Testing the harmonic approximation for a Morse-like well

(a) A particle on the line has H = −d²/dx² + V with V = (1/2)e^(−3x) − 6e^(−x) (ħ²/2m = 1). E₀ is its lowest energy. Let C be the estimate of E₀ from the harmonic approximation at the minimum of V. Prove or refute the claim E₀ ≥ C.
(b) As in (a), with V = 2e^(−3x) − 6e^(−x).

Bounds are rounded outwards (lower ones down, upper ones up), and in the proof C is rounded towards E₀. Gaps and percentages come from the rounded numbers as printed.

(a) Put y = e^(−x) > 0, so that y′ = −y and V = y³/2 − 6y.

V has its least value −8 at y = 2, where its second derivative in x is 24. So C = −8 + √12 = 2√3 − 8 > −4.536.

Take ψ = φ = y^(8/3) e^(−5y/3), so that ψ′/φ = 5y/3 − 8/3. Averaging over the normalized φ², ⟨yⁿ⁺¹⟩/⟨yⁿ⟩ = (3n + 16)/10, so ⟨y⟩ = 8/5, ⟨y²⟩ = 76/25 and ⟨y³⟩ = 836/125. Then
  kinetic = ⟨25y²/9 − 80y/9 + 64/9⟩ = 76/9 − 128/9 + 64/9 = 4/3
  potential = ⟨y³/2 − 6y⟩ = 418/125 − 48/5 = −782/125
and E₀ ≤ 4/3 − 782/125 = −1846/375 < −4.922. That is less than C, so the claim is false.

A valid lower bound. For real W(x), integrating ‖ψ′ + Wψ‖² by parts gives H = A†A + U, with A = d/dx + W and U = V + W′ − W². As A†A ≥ 0, E₀ ≥ inf U, and a number lies under U if the difference can be written with no negative term. With W = by + a, U = y³/2 − b²y² − (2ab + b + 6)y − a², and inf U is largest near a = 2.33 and b = −1.41. For W = 7/3 − 4y/3,
  W′ = 4y/3 and W² = 16y²/9 − 56y/9 + 49/9
  U = y³/2 − 16y²/9 + 14y/9 − 49/9
  U + 11/2 = y³/2 − 16y²/9 + 14y/9 + 1/18 = (1/2)y(y − 9/5)² + (1/45)(y − 29/20)² + 53/6000 ≥ 0
so E₀ ≥ −11/2 = −5.5.

So −5.500 ≤ E₀ ≤ −4.922, a gap of 19% of the zero-point energy (3.06). Numerically (uncertified) E₀ ≈ −4.9372. On the same scale the lower bound misses it by 18%, and the upper by 0.50%. C ≈ −4.5359 lies above the numerical E₀ by 13% of that scale.

(b) Put y = e^(−x) > 0, so that y′ = −y and V = 2y³ − 6y.

V has its least value −4 at y = 1, where its second derivative in x is 12. So C = −4 + √6 > −1.551.

Take ψ = φ = y^(5/3) e^(−7y/3), so that ψ′/φ = 7y/3 − 5/3. Averaging over the normalized φ², ⟨yⁿ⁺¹⟩/⟨yⁿ⟩ = (3n + 10)/14, so ⟨y⟩ = 5/7, ⟨y²⟩ = 65/98 and ⟨y³⟩ = 260/343. Then
  kinetic = ⟨49y²/9 − 70y/9 + 25/9⟩ = 65/18 − 50/9 + 25/9 = 5/6
  potential = ⟨2y³ − 6y⟩ = 520/343 − 30/7 = −950/343
and E₀ ≤ 5/6 − 950/343 = −3985/2058 < −1.936. That is less than C, so the claim is false.

A valid lower bound. With W = by + a, U = 2y³ − b²y² − (2ab + b + 6)y − a², and inf U is largest near a = 1.50 and b = −2.00. For W = 3/2 − 2y,
  W′ = 2y and W² = 4y² − 6y + 9/4
  U = 2y³ − 4y² + 2y − 9/4
  U + 9/4 = 2y³ − 4y² + 2y = 2y(y − 1)² ≥ 0
so E₀ ≥ −9/4 = −2.25.

So −2.250 ≤ E₀ ≤ −1.936, a gap of 16% of the binding energy. Numerically (uncertified) E₀ ≈ −1.9485. On the same scale the lower bound misses it by 15%, and the upper by 0.64%. C ≈ −1.5505 lies above the numerical E₀ by 20% of that scale.